He₂³⁺ at a bond length of 1.5, lowest πu state: a moment bootstrap for the energy, and which identities to add

An electron moves around two fixed nuclei on the z axis: A, of charge 2, at z = −0.75, and B, of charge 2, at z = 0.75. Its distances are a from A and b from B. E is the lowest level with angular momentum 1 about the z axis. In atomic units, without the constant Coulomb energy between A and B,
  H = −∇²/2 + V, with V = −2/a − 2/b.
A large variational calculation gives E ≈ −1.54578 (computed), and the continuum for this symmetry starts at 0. The task is to prove a lower bound without a basis set.

Use the prolate spheroidal coordinates λ = 2(a + b)/3 and μ = 2(a − b)/3, and let p = λ² − μ², so that λ ≥ 1, −1 ≤ μ ≤ 1 and V = −16λ/(3p). The lowest state is unique and has no nodes beyond those that its symmetry forces, so it is χ times a function of λ and μ that is even in μ, where χ = x + iy. As ∇²χ = 0, ∇²(χf) = χΔf, where Δf = ∇²f + 2∇χ·∇f/χ. Then
  |∇λ|² = 16(λ² − 1)/(9p), |∇μ|² = 16(1 − μ²)/(9p), ∇λ·∇μ = 0, Δλ = 64λ/(9p), Δμ = −64μ/(9p).

Let ψ be the lowest state, ⟨X⟩ the mean of X with weight |ψ|², and g = ∇ ln(ψ/χ). For any function f, ⟨f(H − E)⟩ = 0, which after integrating by parts reads
  ⟨f|g|²/2 + f(V − E) − Δf/4⟩ = 0.
For any vector field Y, integrating by parts gives
  ⟨Y·g + div Y/2⟩ = 0,
where div includes the weight |χ|², so that div(h∇v) = ∇h·∇v + hΔv. Here Y and ∇f must stay bounded near the charges, have no jumps, and grow at most like a power, so that no boundary term is left. The bootstrap keeps a few of these identities, forgets that they come from a wave function, and allows any probability distribution of the configuration and of g that satisfies them. The bound is the lowest energy of any allowed distribution. An identity that this distribution already satisfies can't improve it alone. One that it violates may not either, if other distributions tie with it. To prove a bound, add the identities with multipliers, so that f and Y become sums. Completing the square in g gives
  ⟨f(V − E) − Δf/4 + div Y/2 − |Y|²/(2f)⟩ ≤ 0, provided that f ≥ 0.
So if the function in these brackets is nowhere negative with E₀ in place of E, then (E − E₀)⟨f⟩ ≥ 0, and E ≥ E₀. “Proved” means that this was verified rigorously for all configurations by Bernstein subdivision. Proved bounds are rounded down, and the gaps and their percentages come from the bounds and E as printed. Limits are for ε → 0⁺, and a vanishing probability can still add to a mean that is large there. The distributions are rounded, so they meet even the kept identities only to within about 3% of their terms.

Each round scans a list of 22 simple identities for single additions, taking each f with its matching Y. It also looks for groups, by adding all the identities up to some degree and, if they gain, dropping the least useful in turn. It sets aside additions that gain too little, are numerically doubtful, or would bring more than 6 new identities or 17 in all. Of the rest it keeps the one with the largest estimate of ln(old gap/new gap)/(n + 1), even if another has a better bound. Here n is the number of identities added, and the gap is to the computed E. Any other additions shown are picked afterwards, and only if their bounds are worse and don't nearly tie. The tests on the distributions also come afterwards, and play no part in the choice.

Start with (1) and (2):
  (1) f = 1: ⟨|g|²⟩/2 − 16⟨λ/p⟩/3 − E = 0.
  (2) Y = ∇λ: ⟨∇λ·g⟩ + 32⟨λ/p⟩/9 = 0.
With f = 1 and Y = 1.5∇λ, E ≥ −2 is proved, which leaves a gap of 0.45 to the computed E.
The allowed distribution with the lowest energy is about this one (computed), which no wave function has:
  probability 1 at λ = 3, μ = 1 (on the axis, 1.5 from B), with g = −1.5∇λ
  probability 0.75ε at λ = 1 + ε, μ = 1 (at B), with g = −1.5∇λ

Round 1. Some of the candidate identities, tested on this distribution with E = −2:
  (3) Y = μ²∇λ: ⟨μ²∇λ·g⟩ + 32⟨λμ²/p⟩/9 = 0.
    Here the left side is −2.67 + 2.67 ≈ 0.00.
  (4) Y = μ∇μ: ⟨μ∇μ·g⟩ + 8⟨1/p⟩/9 − 40⟨μ²/p⟩/9 = 0.
    Here the left side is 0 + 0.44 − 2.22 ≈ −1.78.
  (5) Y = λμ∇μ: ⟨λμ∇μ·g⟩ + 8⟨λ/p⟩/9 − 40⟨λμ²/p⟩/9 = 0.
    Here the left side is 0 + 0.67 − 3.33 ≈ −2.66.
Adding identities to those kept so far would give (computed):
  (3): no gain (meaning under about 1% of what is left to gain)
  (4): E ≥ −1.57
  (5): E ≥ −1.61
Keep (4). With f = 1 and Y = 1.23∇λ − 0.37μ∇μ, E ≥ −1.573 is proved, which leaves a gap of 0.027.
The allowed distribution with the lowest energy is about this one (computed), which no wave function has:
  probability 1 at λ = 2.1, μ = 0.48 (1.2 from B), with g = −1.23∇λ + 0.18∇μ

Round 2. Some of the candidate identities, tested on this distribution with E = −1.573:
  (6) f = λ²: ⟨λ²|g|²⟩/2 + 8⟨1/p⟩/9 − 40⟨λ²/p⟩/9 − 16⟨λ³/p⟩/3 − E⟨λ²⟩ = 0.
    Here the left side is 4.9 + 0.2 − 4.7 − 11.8 + 6.9 ≈ −4.5.
  (7) Y = λ²∇λ: ⟨λ²∇λ·g⟩ + 16⟨λ³/p⟩/3 − 16⟨λ/p⟩/9 = 0.
    Here the left side is −7.9 + 11.8 − 0.9 ≈ 3.0.
  (8) Y = λ∇λ: ⟨λ∇λ·g⟩ + 40⟨λ²/p⟩/9 − 8⟨1/p⟩/9 = 0.
    Here the left side is −3.75 + 4.69 − 0.21 ≈ 0.73.
  (9) f = λ: ⟨λ|g|²⟩/2 − 16⟨λ/p⟩/9 − 16⟨λ²/p⟩/3 − E⟨λ⟩ = 0.
    Here the left side is 2.32 − 0.89 − 5.63 + 3.30 ≈ −0.90.
Adding identities to those kept so far would give (computed):
  (6) and (7): no gain
  (6) and (8): E ≥ −1.5507
  (8) and (9): E ≥ −1.5658
Keep (6) and (8). Leaving one of them out would give, for example (computed):
  (6) alone: no gain
With f = 1 + 0.007λ² and Y = (1.1142 + 0.076λ)∇λ − 0.374μ∇μ, E ≥ −1.5508 is proved, which leaves a gap of 0.0050.
The allowed distribution with the lowest energy is about this one (computed), which no wave function has:
  probability 0.63 at λ = 1.73, μ = 0.42 (0.98 from B), with g = −1.22∇λ + 0.15∇μ
  probability 0.37 at λ = 3.48, μ = 0.75 (2.0 from B), with g = −1.27∇λ + 0.26∇μ

Round 3. Some of the candidate identities, tested on this distribution with E = −1.5508:
  (10) f = λμ²: ⟨λμ²|g|²⟩/2 − 8⟨λ/p⟩/9 + 8⟨λμ²/p⟩/3 − 16⟨λ²μ²/p⟩/3 − E⟨λμ²⟩ = 0.
    Here the left side is 1.18 − 0.44 + 0.35 − 1.79 + 1.42 ≈ 0.72.
  (11) Y = λμ²∇λ: ⟨λμ²∇λ·g⟩ + 40⟨λ²μ²/p⟩/9 − 8⟨μ²/p⟩/9 = 0.
    Here the left side is −1.87 + 1.49 − 0.05 ≈ −0.43.
  (3) as above.
    Here the left side is −0.623 + 0.466 ≈ −0.157.
  (12) f = μ²: ⟨μ²|g|²⟩/2 − 8⟨1/p⟩/9 + 40⟨μ²/p⟩/9 − 16⟨λμ²/p⟩/3 − E⟨μ²⟩ = 0.
    Here the left side is 0.392 − 0.227 + 0.255 − 0.699 + 0.495 ≈ 0.216.
  (9) as above.
    Here the left side is 2.81 − 0.89 − 5.64 + 3.69 ≈ −0.03.
Adding identities to those kept so far would give (computed):
  (10) and (11): E ≥ −1.5495
  (3) and (12): E ≥ −1.5489
  (9): E ≥ −1.5503
Keep (3) and (12). Leaving one of them out would give, for example (computed):
  (3) alone: E ≥ −1.5502
  (12) alone: E ≥ −1.5501
With f = 1 + 0.007λ² + 0.054μ² and Y = (1.1128 + 0.077λ + 0.06μ²)∇λ − 0.3201μ∇μ, E ≥ −1.549 is proved, which leaves a gap of 0.0032.
The allowed distribution with the lowest energy is left out, because once rounded it would make an addition that gains look useless.

Round 4. Some of the candidate identities:
  (13) f = λ³: ⟨λ³|g|²⟩/2 + 8⟨λ/p⟩/3 − 8⟨λ³/p⟩ − 16⟨λ⁴/p⟩/3 − E⟨λ³⟩ = 0.
  (14) Y = λ³∇λ: ⟨λ³∇λ·g⟩ + 56⟨λ⁴/p⟩/9 − 8⟨λ²/p⟩/3 = 0.
Adding identities to those kept so far would give (computed):
  (5), (7), (9), (10), (13) and (14): E ≥ −1.5472
  (9): no gain
  (10) and (11): E ≥ −1.5488
  (5): E ≥ −1.5488
  (7): E ≥ −1.5488
Keep (5), (7), (9), (10), (13) and (14). Leaving one of them out would give, for example (computed):
  (5), (7), (9), (10) and (13) alone: E ≥ −1.5487
  (5), (7), (9), (13) and (14) alone: E ≥ −1.5474
With f = 1 + 0.58λ − 0.2176λ² + 0.051μ² + 0.0258λ³ + 0.011λμ² and Y = (1.2819 + 0.6509λ − 0.26λ² + 0.159μ² + 0.034λ³)∇λ + (−0.29μ − 0.09λμ)∇μ, E ≥ −1.54724 is proved, which leaves a gap of 0.0015.
One more round was tried, but did not end in a better proved bound.

With 13 identities, the gap is 0.32% of the first one, and 0.094% of the binding energy.